The C–H midpoint density in chlorocarbene from energy bounds alone

Chlorocarbene, HCCl, lies in the yz plane, with z pointing from C to Cl and H on the +y side. It has C–H = 1.12 Å, C–Cl = 1.71 Å and ∠HCCl = 102°. Ĥ is the Coulomb Hamiltonian of 8 electrons (16 more are frozen) in 7 orbitals: 8a′² 9a′² 2a″² 10a′² of Hartree–Fock (RHF) in cc-pVDZ, and the span of their 3 most occupied MP2 natural virtuals. Its rounded integrals define a finite-basis problem, not the continuum one. Energies are in mEh, with totals counted from E(RHF) = −497.827 Eh. The Fock levels are 8a′ −602 (48% on Cl), 9a′ −515 (70% on Cl), 2a″ −508 (91% on Cl), 10a′ −386 (60% on C), 3a″ 208, 11a′ 360 (59% on C) and 12a′ 811. Percentages are uncertified weights of orbitals on atoms and, below, of vectors in excitations i → a of the RHF determinant (only the largest are listed).

ψ is the lowest of 260 ¹A′ states (in Cs), and A is the C–H midpoint density, the density of all electrons halfway between those nuclei (in a₀⁻³). Operators are projected on these states. Enclose ⟨A⟩ in ψ from the concavity of the lowest energy of Ĥ + λA, using a sharp floor under the second level and these trial states, found anew at each λ in fixed orbitals: Ritz vectors in the Hartree–Fock determinant's Krylov spaces. Bounds are rounded outwards. Widths are taken from the printed bounds; other table entries, intermediate steps and diagnostics use unrounded values.

As exceptions, the worked example's bounds on ⟨A⟩, its δ, each λ* and ratios quoted in the text come from the printed numbers. The Ritz bound U is rounded up, and Temple's L down.

Shell by shell, RHF gives 0.16856 (frozen electrons) + 2×0.04446 (8a′) + 2×0.00330 (9a′) + 2×0.01600 (10a′) ≈ 0.2961. A's spectrum lies between A₋ = 0.168 and A₊ = 0.348. With ψ as a trial state, the lowest ¹A′ level of Ĥ + λ(A − 0.296) obeys E₀(λ) ≤ E₀(0) + λ(⟨A⟩ − 0.296). So ⟨A⟩ is enclosed by a Ritz bound U ≥ E₀(0) and Temple's L = E − σ²/(β − E) ≤ E₀(±λ), where E and σ are a trial state's mean energy and spread. β is the second level (at λ = 0, 76% 10a′ → 11a′) rounded down, and is proved by an untimed Cholesky factorization after lifting the lowest state. λ is in mEh per a₀⁻³.

Krylov 4 (4 functions) has U = −45.13. At λ = 1000, L = −49.668 − 32.990²/(322 + 49.668) ≈ −52.60, so ⟨A⟩ ≥ 0.296 + (−52.60 + 45.13)/1000 ≈ 0.288. At λ = −1000, L = −47.116 − 29.796²/(347 + 47.116) ≈ −49.37, so ⟨A⟩ ≤ 0.296 + (−45.13 + 49.37)/1000 ≈ 0.301.
λ | E | σ | β | L | ⟨A⟩
−5000 | −107.16 | 48.1 | 298 | −112.87 | ≤ 0.310
−2000 | −54.97 | 33.8 | 344 | −57.85 | ≤ 0.303
−1000 | −47.12 | 29.8 | 347 | −49.37 | ≤ 0.301
−500 | −45.35 | 28.5 | 346 | −47.44 | ≤ 0.301
−200 | −45.03 | 28.3 | 344 | −47.10 | ≤ 0.306
0 | −45.14 | 28.5 | 342 | −47.24 | –
200 | −45.50 | 28.9 | 339 | −47.68 | ≥ 0.283
500 | −46.55 | 30.0 | 334 | −48.92 | ≥ 0.288
1000 | −49.67 | 33.0 | 322 | −52.60 | ≥ 0.288
2000 | −61.36 | 42.0 | 286 | −66.44 | ≥ 0.285
5000 | −144.47 | 80.0 | 78 | −173.22 | ≥ 0.270

Summed over excited states, the uncertified curvature −E₀″(0) is χ = 2×0.0101²/388 (76% 10a′ → 11a′) + 2×0.0131²/427 (65% 2a″ → 3a″) + 2×0.0225²/959 (65% 10a′ → 12a′) + 2×0.0386²/1090 (60% 8a′ → 12a′) + … ≈ 6.82×10⁻⁶. If the uncertainty δ = U − L(0) = 2.11 and χ stayed constant, ±λ would give a width of 2δ/λ + χλ, which is least, 0.011, at λ* = √(4.22/(6.82×10⁻⁶)) ≈ 790. Of the actual 0.013, rounding aside, about 58% comes from curvature, 32% from the errors of L and the rest from the error of U. Upper bounds E cannot replace L: doing so at λ = ±10 would claim [0.294797, 0.294862], and miss the true 0.294780.

For each trial space, trying round λ in a range set by λ*, the excitation gap and A's spread, and with the width in units of 0.00130, the distance from RHF's 0.29608 to the uncertified true 0.29478:
trial | dimension | ms each | δ | λ* | best λ tried | lower | upper | width
RHF | 1 | <0.1 | 210 | 7800 | 2000, −5000 | A₋ | A₊ | 140
Krylov 2 | 2 | 0.4 | 20 | 2400 | ±2000 | 0.270 | 0.314 | 34
Krylov 4 | 4 | 0.7 | 2.1 | 790 | ±1000 | 0.288 | 0.301 | 10
Krylov 6 | 6 | 1 | 0.39 | 340 | ±500 | 0.2921 | 0.2973 | 4.0
Krylov 8 | 8 | 1 | 0.031 | 95 | ±100 | 0.2941 | 0.2955 | 1.1
Krylov 12 | 12 | 2 | 0.00023 | 8.2 | ±10 | 0.29472 | 0.29484 | 0.092

From Krylov 4 to Krylov 12, δ shrinks 9100-fold and the width 110-fold. The RHF value, 0.296081, is first excluded by Krylov 8, and Krylov 12 proves that correlation in this space lowers ⟨A⟩ by 0.00124 to 0.00137 a₀⁻³. Of the uncertified shift, −0.00130, changes of occupation (chiefly 8a′ −0.015, 2a″ −0.022, 10a′ −0.017, 3a″ +0.028 and 11a′ +0.027) supply −0.00064. The other −0.00066 is off-diagonal, A_pq times the density matrix, with its largest terms from 8a′–12a′ (2×0.0318×(−0.00832) ≈ −0.00053), 10a′–12a′ (2×0.0191×(−0.0138) ≈ −0.00053) and 10a′–11a′ (2×0.00700×0.0168 ≈ 0.00024).

Varying C–Cl, with new orbitals but λ kept near its best value above, Krylov 12 gives:
C–Cl | RHF value | β − U | δ | λ | lower | upper
1.50 Å | 0.2894 | 384 | 0.00075 | ±10 | 0.28849 | 0.28876
1.71 Å | 0.2961 | 388 | 0.00023 | ±10 | 0.29472 | 0.29484
2.00 Å | 0.304 | 283 | 0.00076 | ±20 | 0.30279 | 0.30297
2.30 Å | 0.3106 | 188 | 0.0032 | ±50 | 0.30926 | 0.30961
2.70 Å | 0.3169 | 94 | 0.017 | ±50 | 0.31452 | 0.31541

So ⟨A⟩ rises at each step from 1.50 Å to 2.70 Å.